Beyond T2 with three-electron density matrices: the nitrite ion (NO₂⁻), (10e, 8o)

The model geometry is C2v, with these bond lengths in Å: each N–O 1.25. Angle: O1–N–O2 117°. H is the Coulomb Hamiltonian of 10 electrons in the 8 natural orbitals of a ¹A₁ CASSCF/cc-pVTZ solution, with 7 inner orbitals (4 a₁, 3 b₂) kept full. This finite model is defined by its integrals in double precision, and its lower bounds say nothing about the continuum.

Orbitals (C2v labels; main atomic weights):
1 (a₁): nonbonding; N 2s 45%, O 2p 44%
2 (b₁): π(N–O); O 2p 54%, N 2p 46%
3 (a₁): σ(N–O); O 2p 50%, N 2p 44%
4 (b₂): σ(N–O); O 2p 61%, N 2p 36%
5 (a₂): nonbonding π; O 2p 99%
6 (b₁): π*(N–O); N 2p 52%, O 2p 45%
7 (a₁): σ*(N–O); O 2p 38%, N 2s 25%, N 2p 24%
8 (b₂): σ*(N–O); N 2p 52%, O 2p 32%

The determinant Φ with occupations |22222000⟩ lies at −204.1452 hartree. E is H's lowest singlet eigenvalue, in millihartree (mEh) from there, and −E will be called the correlation energy. How much of the gap that the two-electron conditions leave do the four three-electron conditions close, and which of them matter?

Energy bounds are rounded outwards (lower ones down, upper ones up). The gaps and percentages that follow come from the printed numbers, except the last sentence's shares, which are rounded to add up to 100%.

⟨H⟩ is linear in the one- and two-electron density matrices (the moments), so its minimum under conditions that every state obeys is a lower bound, here certified in interval arithmetic. The minimizing moments are called the optimum. With annihilators a, occupations n = a†a and their total N, ⟨B†B⟩ ≥ 0 for any linear combination B of monomials aa (D), a†a† (Q) or a†a (G). For aaa (T1) or a†aa (T2), the three-electron terms cancel in ⟨B†B + BB†⟩ ≥ 0. The moments are spin-invariant, and obey the sum rules ⟨X(N − 10)⟩ = ⟨XS_z⟩ = 0 for X = 1 or a†a.

Full CI (318 ¹A₁ functions) gives a state Ψ with the leading weights |22222000⟩ 0.926, |22220200⟩ 0.019, |22211110⟩ 0.0083, |21212101⟩ 0.0069, |20222200⟩ 0.0060, |21122110⟩ 0.0059. Ψ proves E ≤ −141.4938 and is numerically exact, so a lower bound's gap to that is its own slack. With two-electron moments alone:
conditions | E ≥ | gap | gap over −E | seconds
DQG | −154.41 | 12.9162 | 9.1% | 0.2
DQG+T1 | −148.92 | 7.4262 | 5.2% | 0.3
DQG+T1+T2 | −142.388 | 0.8942 | 0.63% | 1.9

T1 and T2 each ask only that a sum of two squares be positive. With three-electron moments as further unknowns, each square can be held positive alone: ⟨B†B⟩ ≥ 0 for B of type aaa (D3) and a†a†a† (Q3), which add up to T1, and a†aa (E3) and a†a†a (F3), which add up to T2. The sum rules, now also with X = a†a†aa, tie the 120 electron triples to the 45 pairs. The unknowns grow from 319 to 4,361, and the new conditions are matrices of these sizes, by spatial symmetry.
operators | a₁ | a₂ | b₁ | b₂
D3, Q3, spin 1/2 | 43 | 41 | 42 | 42
D3, Q3, spin 3/2 | 11 | 17 | 14 | 14
E3, F3, spin 1/2 | 132 | 124 | 128 | 128
E3, F3, spin 3/2 | 54 | 58 | 56 | 56

Each line below adds some of them to DQG+T1+T2. An eigenvalue is the least value of a condition's mean square over B with coefficients of norm 1, and the last column has those below −10⁻⁵ of the conditions left out, at the optimum found. That optimum is uncertified. Its three-electron moments do not enter ⟨H⟩ and need not be unique, so one violated inequality can sometimes be mended at no cost, even where the whole condition cannot.
added | E ≥ | gap over −E | share of the DQG+T1+T2 gap closed | seconds | eigenvalues
D3 and Q3 | −142.388 | 0.63% | 0% | 62 | E3 −0.0042, F3 −0.0052
E3 | −141.992 | 0.35% | 44% | 57 | Q3 −0.0018, F3 −0.0024
F3 | −141.5862 | 0.065% | 90% | 57 | D3 −0.00021, Q3 −0.00003, E3 −0.00052
E3 and F3 | −141.5325 | 0.027% | 96% | 67 | Q3 −0.00004
all four | −141.5249 | 0.022% | 97% | 69 | –

With D3 and Q3, the optimum violates F3, for example on orbitals 1 [nonbonding], 6 [π*(N–O)] and 8 [σ*(N–O)]. Take B₁ = a†₆↑a†₈↑a₁↓, B₂ = a†₁↑a†₈↑a₆↓ and B₃ = a†₁↑a†₆↑a₈↓.
rounded mean of | Ψ | optimum
B₁†B₁ = n₁↓(1−n₆↑)(1−n₈↑) = n₁↓ − n₁↓n₆↑ − n₁↓n₈↑ + n₁↓n₆↑n₈↑ | 0.9433 | 0.9424
B₂†B₂ = (1−n₁↑)n₆↓(1−n₈↑) | 0.0019 | 0.0016
B₃†B₃ = (1−n₁↑)(1−n₆↑)n₈↓ | 0.0006 | 0.0003
B₁†B₂ = −(1−n₈↑)a†₁↑a†₁↓a₆↓a₆↑ | 0.0394 | 0.0399
B₁†B₃ = (1−n₆↑)a†₁↑a†₁↓a₈↓a₈↑ | −0.0202 | −0.0210
B₂†B₃ = −(1−n₁↑)a†₆↑a†₆↓a₈↓a₈↑ | −0.0009 | −0.0001
For B = B₁ − 11B₂ + 11B₃, the last column gives ⟨B†B⟩ = 0.9424 + 121×0.0016 + 121×0.0003 − 22×0.0399 − 22×0.0210 + 242×0.0001 = −0.1433, against 0.1524 in Ψ. T2 lets this pass, because the optimum's ⟨BB†⟩ is about 6.4, which makes up for it. Imposing this 3×3 block alone gains next to nothing.

With E3, the optimum violates F3, for example on orbitals 1 [nonbonding], 2 [π(N–O)] and 5 [nonbonding π]. Take B₁ = a†₁↑a†₂↑a₅↓ and B₂ = a†₁↑a†₅↑a₂↓.
rounded mean of | Ψ | optimum
B₁†B₁ = (1−n₁↑)(1−n₂↑)n₅↓ = n₅↓ − n₁↑n₅↓ − n₂↑n₅↓ + n₁↑n₂↑n₅↓ | 0.0000 | 0.0002
B₂†B₂ = (1−n₁↑)n₂↓(1−n₅↑) | 0.0002 | 0.0001
B₁†B₂ = −(1−n₁↑)a†₅↑a†₅↓a₂↓a₂↑ | 0.0000 | −0.0006
In the last column the cross term's size exceeds the Cauchy–Schwarz limit √(0.0002×0.0001) = 0.0001. For B = B₁ + B₂, ⟨B†B⟩ = 0.0002 + 0.0001 − 2×0.0006 = −0.0009, against 0.0002 in Ψ. T2 lets this pass, because the optimum's ⟨BB†⟩ is about 0.020, which makes up for it. Imposing this 2×2 block alone gives E ≥ −141.990, closing 0.4% of the gap of that rung.

The optima can be compared with Ψ. In this selection, n with no arrow counts both spins, and S is an orbital's spin.
rounded mean of | Ψ | all four | DQG+T1+T2 | DQG
n₁ | 1.993 | 1.993 | 1.993 | 1.989
n₂ | 1.972 | 1.972 | 1.971 | 1.965
n₃ | 1.972 | 1.972 | 1.971 | 1.967
n₄ | 1.968 | 1.967 | 1.967 | 1.965
n₅ | 1.943 | 1.943 | 1.942 | 1.934
n₆ | 0.089 | 0.089 | 0.090 | 0.105
n₇ | 0.035 | 0.035 | 0.036 | 0.037
n₈ | 0.030 | 0.031 | 0.031 | 0.037
a†₆↑a†₆↓a₅↓a₅↑ | −0.136 | −0.136 | −0.136 | −0.145
a†₆↑a†₆↓a₂↓a₂↑ | −0.077 | −0.077 | −0.077 | −0.091
a†₇↑a†₇↓a₃↓a₃↑ | −0.057 | −0.057 | −0.058 | −0.081
S₅·S₆ | −0.011 | −0.011 | −0.011 | −0.010
S₂·S₆ | −0.009 | −0.009 | −0.009 | −0.007

So −141.5249 ≤ E ≤ −141.4938. The three-electron conditions divide the gap by about 0.8942/0.0311 = 29, for 36 times the run time. What is left is the sum of the certificate's squares in Ψ. In the one found, before rounding, F3 holds 59%, E3 holds 33% and Q3 holds 8%.